Barta bounds for the odd (0,0) level of charges 1 and 1 in a plane at R = 2.5

An electron in ℝ² has H = −½Δ − 1/r_A − 1/r_B in atomic units, with A and B fixed 2.5 apart. With ξ = (r_A+r_B)/2.5 and η = (r_B−r_A)/2.5, the odd (0,0) state is y f(ξ)g(η), y being the coordinate across the axis, where f has no node and g has no node. We enclose its energy E without any integral.

Bounds are rounded outwards (lower ones down, upper ones up). Gaps come from the printed bounds.

The atomic ψ = y exp(−(2/3)r_A) has Hψ/ψ = −2/9 − 1/r_B, which has no floor. With both cusps, y exp(−(2/3)r_A − (2/3)r_B) has Hψ/ψ = −4/9 − (4/9)cos θ, where AB subtends θ at the electron, so −8/9 ≤ E ≤ 0.

For E = −(8/25)p², 2r_Ar_B(H−E) acts on fg as the sum of
X = −(ξ²−1)∂² − 3ξ∂ + p²(ξ²−1) − 5ξ and Y = −(1−η²)∂² + 3η∂ + p²(1−η²).
X's lowest eigenvalue α and Y's lowest β grow with p and cancel at this level, so α + β ≥ 0 at some p proves E ≥ −(8/25)p². By Barta's inequality they lie within the ranges of Xf/f and Yg/g for positive trial functions.

From below, take p = 1.379, t = (ξ−1)/(ξ+1) in [0,1), and f = (ξ+1)^(0.313) e^(−1.379ξ)h(t). Then Xf/f has the term (2.758×1.813 − 5)ξ ≥ 0.000254, and the rest is −1.3328 − 0.2545t − [t(1−t)²h″ + (1.5 − 6.89t − 0.126t²)h′]/h. Put h = exp(∫v dt) with v = 0.037. That makes the rest
−1.3883 − 0.0009t + 0.0074t² − 0.0014t³,
whose turning and end values are −1.3883 at t = 0, −1.3883 at 0.06 and −1.3831 at 1. Adding the ξ term's 0.000254, α ≥ −1.389.
Put g = exp(∫v dη) with v = 0.505η − 0.04η³. Then Yg/g = 1.9016 − 1.9016η² − (1−η²)(0.505 + 0.1350η² − 0.0404η⁴ + 0.0016η⁶) + 3η(0.505η − 0.04η³)
= 1.3966 − 0.0167η² + 0.0554η⁴ − 0.042η⁶ + 0.0016η⁸,
whose turning and end values are 1.3966 at η = 0, 1.3952 at ±0.44, 1.3981 at ±0.85 and 1.3950 at ±1. So β ≥ 1.395, α + β ≥ 0.006, and E ≥ −(8/25)(1.379)² ≥ −0.6086. Here and below, coefficients are shown rounded, but each step and value uses the exact ones.

From above, take p = 1.377, and f = (ξ+1)^(0.315) e^(−1.377ξ)h(t). Then Xf/f has the term (2.754×1.815 − 5)ξ ≤ −0.00149, and the rest is −1.3400 − 0.2567t − [t(1−t)²h″ + (1.5 − 6.878t − 0.13t²)h′]/h. Put h = exp(∫v dt) with v = 0.037. That makes the rest
−1.3955 − 0.0036t + 0.0075t² − 0.0014t³,
whose turning and end values are −1.3955 at t = 0, −1.3960 at 0.26 and −1.3929 at 1. Adding the ξ term's −0.00149, α ≤ −1.394.
Put g = exp(∫v dη) with v = 0.503η − 0.042η³. Then Yg/g = 1.8961 − 1.8961η² − (1−η²)(0.503 + 0.1270η² − 0.0423η⁴ + 0.0018η⁶) + 3η(0.503η − 0.042η³)
= 1.3931 − 0.0111η² + 0.0433η⁴ − 0.0440η⁶ + 0.0018η⁸,
whose turning and end values are 1.3931 at η = 0, 1.3923 at ±0.42, 1.3930 at ±0.71 and 1.3830 at ±1. So β ≤ 1.394, α + β ≤ 0, and E ≤ −(8/25)(1.377)² ≤ −0.60676.

At p = 1.379, α's floor −1.389 becomes −1.59 without the coefficient 0.037. At p = 1.379, β's floor 1.395 becomes −0.12 without the coefficient 0.505 and 1.378 without the coefficient −0.04. Without (ξ+1)^(0.313), Xf/f would fall like −0.863ξ and give no bound.

Tuning p and the polynomials in the two exponents, of the listed degrees in t and η, gives these bounds on E. It starts from a fit to the finite-difference results below. The slack is how far the floors lie under α and β at the true p.
degrees | lower | upper | gap/(−E) | slack under α, β | time
0, 0 | −0.890 | −0.545 | 57% | 0.2, 1 | 3 ms
0, 2 | −0.631 | −0.596 | 5.8% | 0.2, 0.02 | 40 ms
1, 4 | −0.60763 | −0.60728 | 0.058% | 0.0001, 0.001 | 60 ms
1, 6 | −0.60750 | −0.60736 | 0.023% | 0.0001, 3×10⁻⁵ | 70 ms
2, 8 | −0.6074806 | −0.6074789 | 0.00028% | 9×10⁻⁶, 2×10⁻⁶ | 80 ms

Finite differences, uncertified, give E ≈ −0.607479 and α = −β ≈ −1.394. At degree 4, the best Yg/g touches its floor at ±0.44 (weight 0.89) and ±1.00 (weight 0.11), the weights being the Lagrange multipliers of the search for the highest floor. As a distribution these have ⟨η²⟩ = 0.28, against the true 0.28.